Casimir inequalities for a spin-(½, ½, ½, 2, 1) Heisenberg strip with five sites, two triangles, one square and one pendant spin per cell

Each cell n ∈ ℤ has spins aₙ, bₙ, cₙ, dₙ and fₙ of lengths ½, ½, ½, 2 and 1 (ħ = 1), and

H = Σₙ [aₙ·bₙ − aₙ·cₙ − cₙ·aₙ₊₁ + aₙ·dₙ + dₙ·aₙ₊₁ + bₙ·dₙ + dₙ·bₙ₊₁ − dₙ·fₙ].

Bound the ground-state energy per cell, e, in exact rationals by adding angular momenta.

Bounds and percentage ranges are rounded outwards (lower ends down, upper ends up), but a fraction's decimal after ≈ is rounded to the nearest. The gap and percentages come from the printed bounds.

Averaged over n, let x = ⟨aₙ·bₙ⟩, y = ⟨aₙ·cₙ + cₙ·aₙ₊₁⟩/2, z = ⟨aₙ·dₙ + dₙ·aₙ₊₁⟩/2, u = ⟨bₙ·dₙ + dₙ·bₙ₊₁⟩/2 and v = ⟨dₙ·fₙ⟩, so that e = x − 2y + 2z + 2u − v. A block here is two groups of spins, with one coupling inside each and one between them. The pairs in a group of total length A add up to [A(A + 1) − Σs(s + 1)]/2, and groups of lengths A ≥ B have a scalar product in [−B(A + 1), AB]. A block's lowest level, averaged over its images under the lattice's symmetries, is a linear inequality on the means, and a linear program combines these.

Single bonds give x ≥ −3/4, y ≤ 1/4, z ≥ −3/2, u ≥ −3/2 and v ≤ 2, so e ≥ −3/4 − 1/2 − 3 − 3 − 2 = −37/4 = −9.25.

Blocks of three spins:
- With a₁ + b₁ of length 0 or 1, d₁·(a₁ + b₁) + 3 a₁·b₁ is at least 0 − 9/4 = −9/4 or −3 + 3/4 = −9/4, so 3x + z + u ≥ −9/4 (the last optimum had −21/4).
- a₂·(d₁ + d₂) ≥ −½×(4 + 1), so z ≥ −5/4 (was −3/2).
- b₂·(d₁ + d₂) ≥ −½×(4 + 1), so u ≥ −5/4 (was −3/2).
Then e = (1/3)(3x + z + u) − 2y + (5/3)z + (5/3)u − v ≥ −3/4 − 1/2 − 25/12 − 25/12 − 2 = −89/12 ≈ −7.4167. An optimal point is x = 1/12, y = 1/4, z = −5/4, u = −5/4, v = 2.

Blocks of four spins:
- With a₂ + b₂ of length 0 or 1, (d₁ + d₂)·(a₂ + b₂) + 5 a₂·b₂ is at least 0 − 15/4 = −15/4 or −5 + 5/4 = −15/4, so 5x + 2z + 2u ≥ −15/4 (was −55/12).
Then e = (1/5)(5x + 2z + 2u) − 2y + (8/5)z + (8/5)u − v ≥ −3/4 − 1/2 − 2 − 2 − 2 = −29/4 = −7.25. An optimal point is x = 1/4, y = 1/4, z = −5/4, u = −5/4, v = 2. Such blocks of five or six gain nothing in x, y, z, u and v alone.

All two-group blocks of up to six among seven consecutive spins (ordered a₁, b₁, c₁, d₁, f₁, a₂, …), with 21 unknowns, stay at −29/4.

From above, take products of blocks in which two groups at full length are coupled to their least total spin. The projection theorem gives the moments, and a bond between blocks has their product. Periods of 1 and 2 cells were searched.
- Single spins, repeated every cell: point a₁, b₁, c₁ up and d₁, f₁ down. Then x = 1/4, y = 1/4, z = −1, u = −1 and v = 2, so e ≤ −25/4 = −6.25.
- Pairs: nothing lower was found.
- Up to five spins, repeated every two cells: couple d₁ + f₁ + d₂ (spin 5) with a₂ + b₂ (spin 1) to total spin 4, pointing down, so that, for example, ⟨f₁·a₂⟩ = −3/5, ⟨d₁·a₂⟩ = −6/5, ⟨fᶻ₁⟩ = −24/25, ⟨dᶻ₁⟩ = −48/25 and ⟨aᶻ₂⟩ = 2/5; point a₁, b₁, c₁, c₂ up and f₂ down. Then x = 1/4, y = (2×1/4 + 2×1/5)/4 = 9/40, z = (−2×6/5 − 2×24/25)/4 = −27/25, u = (−2×24/25 − 2×6/5)/4 = −27/25 and v = (2 + 48/25)/2 = 49/25, so e ≤ −162/25 = −6.48.

Numerically, locally translation-invariant density matrices on 8 spins certify e ≥ −7.126 (2 s for the best cluster tried), and a matrix-product state of bond dimension 32 certifies e ≤ −6.980 (1 s). The gap between the rational bounds −29/4 and −162/25 is 0.770, about 11% of |e| ≈ 6.980. By the numerical bounds, the rational lower bound's own error is 16 to 36% of that gap.

The matrix-product state has x = 0.250, y = 0.238, z = −1.198, u = −1.209 and v = 1.941 (uncertified). Its excess over −29/4, which includes its own error, is the sum of each inequality's slack times its multiplier:

inequality | slack | multiplier | product
5x + 2z + 2u ≥ −15/4 | 0.186 | 1/5 | 0.037
y ≤ 1/4 | 0.012 | 2 | 0.024
z ≥ −5/4 | 0.052 | 8/5 | 0.083
u ≥ −5/4 | 0.041 | 8/5 | 0.066
v ≤ 2 | 0.059 | 1 | 0.059

These products, from the rounded means, add up to 0.269.